Moment hierarchy for the spin-1/2 XY model on a bond-depleted checkerboard lattice, J = (1, 1)

Spins 1/2 with Pauli matrices X, Y, Z sit on an infinite checkerboard lattice with 1/3 of its bonds removed. Its 2D cell has four sites (A1 to A4), and A4(−1,0) is A4 shifted by (−1,0) cells. Each cell's eight bonds form two symmetry classes:
class 1, J₁ = 1: A1–A2, A1–A3, A2–A4, A3–A4 (making squares)
class 2, J₂ = 1: A1–A4(−1,0), A1–A4(0,1), A2–A3(−1,0), A2–A3(0,−1) (making chains)
H = Σ J (XᵢXⱼ + YᵢYⱼ) counts each bond once. Bound the ground-state energy per site, e.

Bounds and proved ranges are rounded outwards (lower ends down, upper ends up). Gaps and percentages come from the printed numbers.

Let t₁, t₂ be the means of ⟨XX + YY⟩ over each class. Then e = t₁ + t₂. Averaged over spin rotations about z, a bond has ⟨XX⟩ = ⟨YY⟩ = t/2. Squares give a first bound. Products are symmetrized, so that anticommuting strings cancel, and a string outside H is bounded by ±1.
Call A1 site 0 and A2, A3, A4(−1,0), A4(0,1) sites 1 to 4, with T₁ = X₀X₁+X₀X₂+Y₀Y₁+Y₀Y₂ and T₂ = X₀X₃+X₀X₄+Y₀Y₃+Y₀Y₄. For V = 6.3 + T₁ + T₂,
  0 ≤ V² = 39.69 + 12.6 T₁ + 12.6 T₂ + T₁² + 2T₁T₂ + T₂².
On average T₁ = 2t₁, T₂ = 2t₂, T₁² ≤ 12, T₁T₂ ≤ 8 and T₂² ≤ 12, so 25.2 t₁ + 25.2 t₂ ≥ −79.69.
Multiplying by 0.03968 gives e ≥ −3.1621 + R, with the remainder R = 0.00007 t₁ + 0.00007 t₂ (rounded away from zero). Since t₁ ≥ −2 and t₂ ≥ −2, R ≥ −0.00028. So e ≥ −3.1624.

Any state bounds e from above. These repeat a unit along the given cell vectors, perhaps with commuting or disjoint gates on top, so that interval arithmetic can evaluate them on the infinite lattice.
optimized unit | repeated by | e ≤
eight unentangled spins | (1,1) (1,−1) | −2 + 10⁻⁶
eight spins with 16 commuting gates exp(−iθSᶻSᶻ), one a bond, in local axes | (1,1) (1,−1) | −2.1581
one 16-site cluster | (2,0) (0,2) | −2.1290
one 16-site cluster joined by four 4-site gates | (2,−2) (1,1) | −2.1766

The matrix ⟨P†Q⟩ over any list of operators is positive semidefinite in every state. A ground state averaged over symmetries keeps its energy, so entries can be equated under translations and 8 point operations, and many vanish or coincide by spin symmetries and time reversal. Optimizing over the remaining entries, or moments, is a semidefinite program, whose dual certificate is verified in interval arithmetic. The list is centred on A1, with 1 included, and reach is the sum of an operator's sites' distances from the centre, in bonds. For example, with A1, A2, A4(−1,0), A3 as sites 0 to 3, the matrix's real part includes
P \ Q | X₀ | X₁ | X₂ | iZ₀Y₂ | iZ₀Y₃
X₀ | 1 | (1/2)t₁ | (1/2)t₂ | (1/2)t₂ | (1/2)t₁
X₁ | (1/2)t₁ | 1 | ⟨X₁X₂⟩ | 0 | 0
X₂ | (1/2)t₂ | ⟨X₁X₂⟩ | 1 | −⟨Z₀Z₂⟩ | 0
iZ₀Y₂ | (1/2)t₂ | 0 | −⟨Z₀Z₂⟩ | 1 | ⟨Y₂Y₃⟩
iZ₀Y₃ | (1/2)t₁ | 0 | 0 | ⟨Y₂Y₃⟩ | 1

rung | operators added (how many) | moments | e ≥ | relative gap to −2.1766 | uncertified t₁, t₂ | seconds
1 | X, Y, Z to reach 1 (15); H's own bond strings to reach 1 (8) | 12 | −2.8285 | 30% | −1.41, −1.41 | <0.1
2 | X, Y, Z to reach 3 (96); H's own bond strings to reach 3 (32) | 165 | −2.8285 | 30% | −1.41, −1.41 | <0.1
3 | other Pauli strings on bonds to reach 3 (112) | 413 | −2.2806 | 4.8% | −1.14, −1.14 | 0.2
4 | products of spins two steps apart to reach 2 (135) | 1057 | −2.2539 | 3.6% | −1.13, −1.12 | 1
5 | three-spin products to reach 2 (162) | 1288 | −2.2466 | 3.2% | −1.13, −1.12 | 2
6 | X, Y, Z to reach 4 (180); other Pauli strings on bonds to reach 5 (280); three-spin products to reach 3 (486) | 4452 | −2.2215 | 2.1% | −1.12, −1.10 | 24
Three-spin products live on connected triples.

Starting from rung 5's −2.2466, each group of operators is either dropped or extended by one shell, and the extensions' gains were used to choose rung 6:
operators | e ≥ if dropped | next reach (how many) | moments | e ≥ if extended
X, Y, Z | −2.2789 | 4 (180) | 2308 | −2.2345
H's own bond strings | −2.2467 | 5 (80) | 1772 | −2.2465
other Pauli strings on bonds | −2.2645 | 5 (280) | 2585 | −2.2339
products of spins two steps apart | −2.2626 | not run | – | –
three-spin products | −2.2539 | 3 (486) | 1930 | −2.2414
Dropping X, Y, Z costs most, 0.0323 or 46% of that rung's gap. Of the extensions that were run, that of other Pauli strings on bonds gains most, 0.0127 or 18% of that rung's gap.

Rung 6 raises the −3.1624 worked out above to −2.2215, with a separate certificate that isn't printed. So −2.2215 ≤ e ≤ −2.1766, which is 0.1766 to 0.2215 below the unentangled state's −2. Quantum Monte Carlo on 1024 sites at temperature 1/10 gives an uncertified −2.1894 ± 0.0007, 71% of the way from the lower bound to the upper. Minimizing and maximizing a mean under rung 5 and e ≤ −2.1766 bounds it too.
symmetry-averaged mean | rung 6, uncertified | best trial state | proved range
t₁ | −1.121 | −1.095 | −1.258 to −0.938
t₂ | −1.101 | −1.081 | −1.239 to −0.919
XX on A1–A2(0,1) (2 steps) | 0.473 | not run | 0.377 to 0.555
XX on A1–A4 (2 steps) | 0.477 | not run | 0.334 to 0.595
XX on A1–A1(1,0) (3 steps) | −0.447 | not run | −0.543 to −0.307
XX on A1–A2(1,1) (3 steps) | −0.443 | not run | −0.557 to −0.288
XX on A1–A4(−1,1) (4 steps) | 0.444 | not run | not run

At other values of J₂, rung 5 and a state with commuting gates, its repeating unit and angles chosen afresh for each row, give these bounds, beside the rung's uncertified means:
J₂ | e ≥ | e ≤ | relative gap | t₁ | t₂ | XX on A1–A2(0,1)
0.25 | −1.5029 | −1.4088 | 6.7% | −1.32 | −0.71 | 0.35
0.5 | −1.7188 | −1.6411 | 4.7% | −1.24 | −0.96 | 0.45
0.75 | −1.9736 | −1.8932 | 4.2% | −1.18 | −1.06 | 0.48
1.25 | −2.5306 | −2.4317 | 4.1% | −1.09 | −1.15 | 0.48
1.5 | −2.8223 | −2.7112 | 4.1% | −1.05 | −1.18 | 0.48
2 | −3.4212 | −3.2823 | 4.2% | −0.99 | −1.21 | 0.46